Free energy of a sixteen-vertex model on the square lattice

Each edge of the infinite square lattice is empty (0) or carries a bond (1). A vertex has Boltzmann weight 1 with one bond, two bonds in line or three bonds; 3 with two bonds at a right angle; and is otherwise forbidden. Bound κ = lim Z^(1/N), where Z sums these weights on a rectangle of N vertices, with the outgoing edges free. The free energy per vertex is −kT ln κ.

Bounds are rounded outwards (lower ones down, upper ones up), and the gaps between them come from the printed numbers.

Let λₙ and μₙ be the growth factors of Z per row on an open strip and on a cylinder, with rows of n vertices. Building Z column by column instead uses a matrix S that is symmetric, because the weights are mirror symmetric. Rayleigh's principle for S, with half of a strip as trial vector, gives κ^(n−m) ≥ λₙ/λₘ for even m < n, and tr Sⁿ gives κⁿ ≤ μₙ for even n (Calkin–Wilf).

Each growth factor is the top eigenvalue of a transfer matrix T, in which a row stands for the n edges that lead to the next. Rows equivalent under spatial symmetry or exchanging 0 with 1 form one class. Entry (i, j) sums the weights of all rows of class j that can follow one of class i. Rows that are forbidden, or that nothing can follow, are left out.

With no vertices a row is one free edge, so λ₀ = 2.
Strip of 1, on 0 alone: λ₁ = 11.
Strip of 2, on 00, 01: T = [37 24; 24 36], so λ₂ = (73 + √2305)/2 ≈ 60.505.
Cylinder of 2, joined both ways round, on 00, 01: T = [23 14; 14 22], so μ₂ = (45 + √785)/2 ≈ 36.509.
Strip of 3, on 000, 001, 010: T = [136 136 65; 68 202 64; 65 128 133] maps (2, 2, 2) to (674, 668, 652), so 652/2 ≤ λ₃ ≤ 674/2. Numerically, λ₃ ≈ 332.81.
Cylinder of 3, on 000, 001: T = [60 93; 31 119], so μ₃ = (179 + √15013)/2 ≈ 150.76.
Strip of 4, on 0000, 0001, 0010, 0011, 0101, 0110: T = [525 448 442 160 136 154; 224 673 288 223 214 220; 221 288 659 220 212 218; 160 446 440 524 134 152; 136 428 424 134 518 128; 154 440 436 152 128 522] maps (2, 2, 2, 2, 2, 2) to (3730, 3684, 3636, 3712, 3536, 3664), so 3536/2 ≤ λ₄ ≤ 3730/2. Numerically, λ₄ ≈ 1830.7.
Cylinder of 4, on 0000, 0001, 0011, 0101: T = [279 464 168 66; 116 499 230 109; 84 460 360 64; 66 436 128 274] maps (59, 57, 58, 53) to (56151, 54404, 55448, 50692), so 56151/59 ≤ μ₄ ≤ 50692/53. Numerically, μ₄ ≈ 954.71.
Strip of 5, on 00000, 00001, 00010, 00011, 00100, 00101, 00110, 01001, 01010, 01110: T = [2069 1640 1628 896 817 776 884 824 367 412; 820 2486 780 1256 420 1187 852 1229 360 812; 814 780 2461 1208 378 784 1206 1180 795 412; 448 1256 1208 2886 432 1181 1244 817 368 404; 817 840 756 864 2064 1608 1626 800 364 391; 388 1187 784 1181 804 2431 752 1157 792 392; 442 852 1206 1244 813 752 2488 1216 348 811; 412 1229 1180 817 400 1157 1216 2865 336 368; 367 720 1590 736 364 1584 696 672 2055 796; 412 1624 824 808 391 784 1622 736 796 2063] maps (2, 2, 2, 2, 2, 2, 2, 2, 2, 2) to (20626, 20404, 20036, 20488, 20260, 19736, 20344, 19960, 19160, 20120), so 19160/2 ≤ λ₅ ≤ 20626/2. Numerically, λ₅ ≈ 10070.
Cylinder of 6, on 000000, 000001, 000011, 000101, 000111, 001001, 001011, 010101: T = [4178 9558 4524 3768 1536 2127 2856 350; 1593 7470 5116 4786 2112 2492 4086 587; 754 5116 7828 3694 3674 2150 5012 336; 628 4786 3694 7545 2407 1783 4686 1563; 512 4224 7348 4814 5480 1374 4020 596; 709 4984 4300 3566 1374 5555 7188 312; 476 4086 5012 4686 2010 3594 7372 556; 350 3522 2016 9378 1788 936 3336 4162], so μ₆ ≈ 27946.

Each eigenvalue lies between a Rayleigh quotient and the largest ratio (Tv)ᵢ/vᵢ of a positive vector (Collatz–Wielandt), and what follows uses those enclosures unrounded, or the exact values. The table skips some odd n, takes the best m, and gives the least gap so far in ln κ over the estimated entropy, Δ ≈ 1.11 per vertex.
n | m | κ ≥ | κ ≤ | gap/Δ | time
1 | 0 | 5.5000 | – | – | <0.01 s
2 | 0 | 5.5002 | 6.0423 | 8.5% | <0.01 s
3 | 2 | 5.5005 | – | 8.5% | <0.01 s
4 | 2 | 5.5005 | 5.5587 | 0.95% | <0.01 s
5 | 4 | 5.5006 | – | 0.95% | <0.01 s
6 | 4 | 5.5006 | 5.5088 | 0.13% | <0.01 s
8 | 6 | 5.5006 | 5.5019 | 0.021% | <0.01 s
10 | 8 | 5.50060 | 5.50083 | 0.0038% | 0.02 s
12 | 10 | 5.500607 | 5.500646 | 0.00064% | 0.06 s
14 | 12 | 5.5006075 | 5.5006145 | 0.00011% | 0.3 s
16 | 14 | 5.5006075 | 5.5006089 | 2.3×10⁻⁵% | 1 s

Parity matters here: μ₃^(1/3) = 5.322 is below κ.

Altogether 1.70485854 ≤ ln κ ≤ 1.70485880. With all weights raised to the powers 1 ∓ 0.002, μ₁₆ gives κ ≤ 5.4940257 and κ ≤ 5.5072066. As ln κ is convex in that power, chords to κ ≥ 5.5006075 bound its slope, the mean log weight per vertex: 0.59863 ≤ ⟨ln w⟩ ≤ 0.59950. So the entropy has 1.10535 ≤ ln κ − ⟨ln w⟩ ≤ 1.10623.